TM gap above band 1 of a square photonic crystal of square rods, with plane group p4mm

Light in the plane of an infinite crystal obeys −∇²E = (2πν)² εE, for the field perpendicular to the plane, where ν is 1 over the vacuum wavelength. The cell is spanned by perpendicular vectors of length 1. With centres in fractional coordinates, ε = 16 in a square of side 0.42 (parallel to the axes) centred at (1/2, 1/2); and ε = 1 elsewhere. Bound max ν₁(k) and min ν₂(k) over the Brillouin zone.

Bounds, including that on |k|, are rounded outwards (lower ones down, upper ones up). So are the percentages that bound gap/midgap, which come from the printed bounds on ν.

Wave vectors are listed in the reciprocal basis, so exp(2πi G·r) is periodic for integers G = (h, j), and |G|² = h² + j². The squares fill f = 0.42² ≈ 0.1764 of the cell. So ε has mean 3.646 and Fourier coefficients 15 × f F S, where F is the product of sin x/x at x = π × side × each Cartesian component of G, and S is the mean of exp(−2πi G·r) over the centres. These are the first few, with each entry calculated from unrounded values:

G | G² | F | S | coefficient
(1, 0) | 1 | 0.734 | −1 | −1.942
(1, 1) | 2 | 0.539 | 1 | 1.426
(2, 0) | 4 | 0.183 | 1 | 0.483
(2, 1) | 5 | 0.134 | −1 | −0.355
(2, 2) | 8 | 0.033 | 1 | 0.088
(3, 0) | 9 | −0.184 | −1 | 0.487
(3, 1) | 10 | −0.135 | 1 | −0.358

Write [g] for a function's matrix in the kept plane waves. Ritz's method, with [ε], gives upper bounds. By Cauchy–Schwarz, multiplication by a positive g is at least the operator that is [1/g]⁻¹ on those waves and 0 on the rest. Apply that to g = c − ε, with a constant c > 16. The omitted waves then decouple and see ε = c. So replacing [ε] by c − [1/g]⁻¹ gives lower bounds, so long as each omitted wave has |k + G|² ≥ cν².

For example, at k = (1/2, 0) keep the two waves with |k + G|² = 0.25, the next having 1.25. The better standing wave puts 0.1764 + 0.1295 of its square in the squares, so its Ritz value is ν² ≈ 0.25/(0.3059×16 + 0.6941×1), and ν₁ ≤ 0.212. For ν = 0.183, c ≈ 37.33, and the replacement's larger eigenvalue is c − 1/(0.3059×0.046882 + 0.6941×0.027525) ≈ 7.431, at most |k|²/ν² ≈ 7.465. So ν₁ ≥ 0.183 there.

Symmetry and time reversal leave 1/8 of the zone, a triangle with corners Γ = (0, 0), X = (1/2, 0) and M = (1/2, 1/2). There |k| ≤ 0.708, so c = (least omitted |G| − 0.708)²/0.45², rounded down, serves up to ν = 0.45. Where a coarse search puts the edges:

waves | next G² | c | ν₁ at M | ν₂ at X | time
13 | 5 | 11.5 | ≤ 0.229, no lower bound | ≤ 0.348, no lower bound | 3 ms
45 | 16 | 53.5 | [0.2221, 0.2250] | [0.3285, 0.3354] | 7 ms
137 | 45 | 177 | [0.22436, 0.22474] | [0.33359, 0.33460] | 28 ms
349 | 113 | 486 | [0.224634, 0.224719] | [0.33426, 0.33448] | 0.3 s

With 349 waves, the symmetry points and corners have:

k | vacuum ν² | ν₁ | ν₂
Γ | 0, 1 (×4) | [0.000, 0.001] | [0.420, 0.421]
X | 1/4 (×2) | [0.192, 0.193] | [0.334, 0.335]
M | 1/2 (×4) | [0.224, 0.225] | [0.382, 0.383]

The quadratic form is convex in k. So on a triangle, the top Ritz value in the centre's lowest state is greatest at a corner, and bounds ν₁ from above. Five triangles give ν₁ ≤ 0.2340:

corners | its ν there
Γ, (1/4, 0), (1/4, 1/4) | 0.0233, 0.1259, 0.1767
(1/4, 0), X, (1/4, 1/4) | 0.1311, 0.2206, 0.1681
(1/4, 1/4), X, (1/2, 1/4) | 0.1837, 0.2021, 0.2187
(1/4, 1/4), (1/2, 1/4), (3/8, 3/8) | 0.1800, 0.2197, 0.2150
(3/8, 3/8), (1/2, 1/4), M | 0.2167, 0.2141, 0.2340

For ν₂, take the lower-bound form, replace it by its tangent in k at the centre, and add a large penalty, of rank one, on its own lowest state there. The least eigenvalue is then at most ν₂², and concave in k, so it's least at a corner. Five triangles give ν₂ ≥ 0.3124:

corners | its ν there
Γ, (1/4, 0), (1/4, 1/4) | 0.4155, 0.3732, 0.3678
(1/4, 0), (3/8, 1/8), (1/4, 1/4) | 0.3715, 0.3494, 0.3743
(1/4, 0), X, (3/8, 1/8) | 0.3680, 0.3166, 0.3507
(1/4, 1/4), X, (1/2, 1/4) | 0.3641, 0.3124, 0.3478
(1/4, 1/4), (1/2, 1/4), M | 0.3560, 0.3495, 0.3653

Now bisect the worst cell repeatedly, each half keeping its parent's bound if that is better.

triangles | max ν₁ ≤ | min ν₂ ≥ | gap/midgap ≥ | time
1 + 1 | 0.2961 | 0.2933 | not proved | 83 ms
5 + 5 | 0.2340 | 0.3124 | 28.6% | 0.6 s
20 + 20 | 0.2248 | 0.3341 | 39.1% | 2.5 s
20 + 80 | 0.2248 | 0.3342 | 39.1% | 7.7 s

So 0.2248 < ν < 0.3342 has no TM mode. Conversely ν₁ ≥ 0.224634 at M and ν₂ ≤ 0.33448 at X, which encloses both edges and limits the ratio to 39.3%. Before rounding, the cutoff's uncertainty in those two levels makes up nearly all of the enclosures' combined width. Those two Ritz states hold 97% and 72% of their electric energy where ε = 16.

TE modes fill this gap: band 1 runs from 0 at Γ to above 0.393 at M.

With 145 waves and other sizes:

side | max ν₁ | min ν₂
0.36 | [0.243, 0.245] | [0.379, 0.381]
0.4 | [0.229, 0.231] | [0.347, 0.350]
0.44 | [0.219, 0.220] | [0.319, 0.321]
0.48 | [0.210, 0.211] | [0.293, 0.296]

Raising ε anywhere lowers every frequency, so 0.245 < ν < 0.293 stays free of TM modes even if each side errs independently by up to 0.06.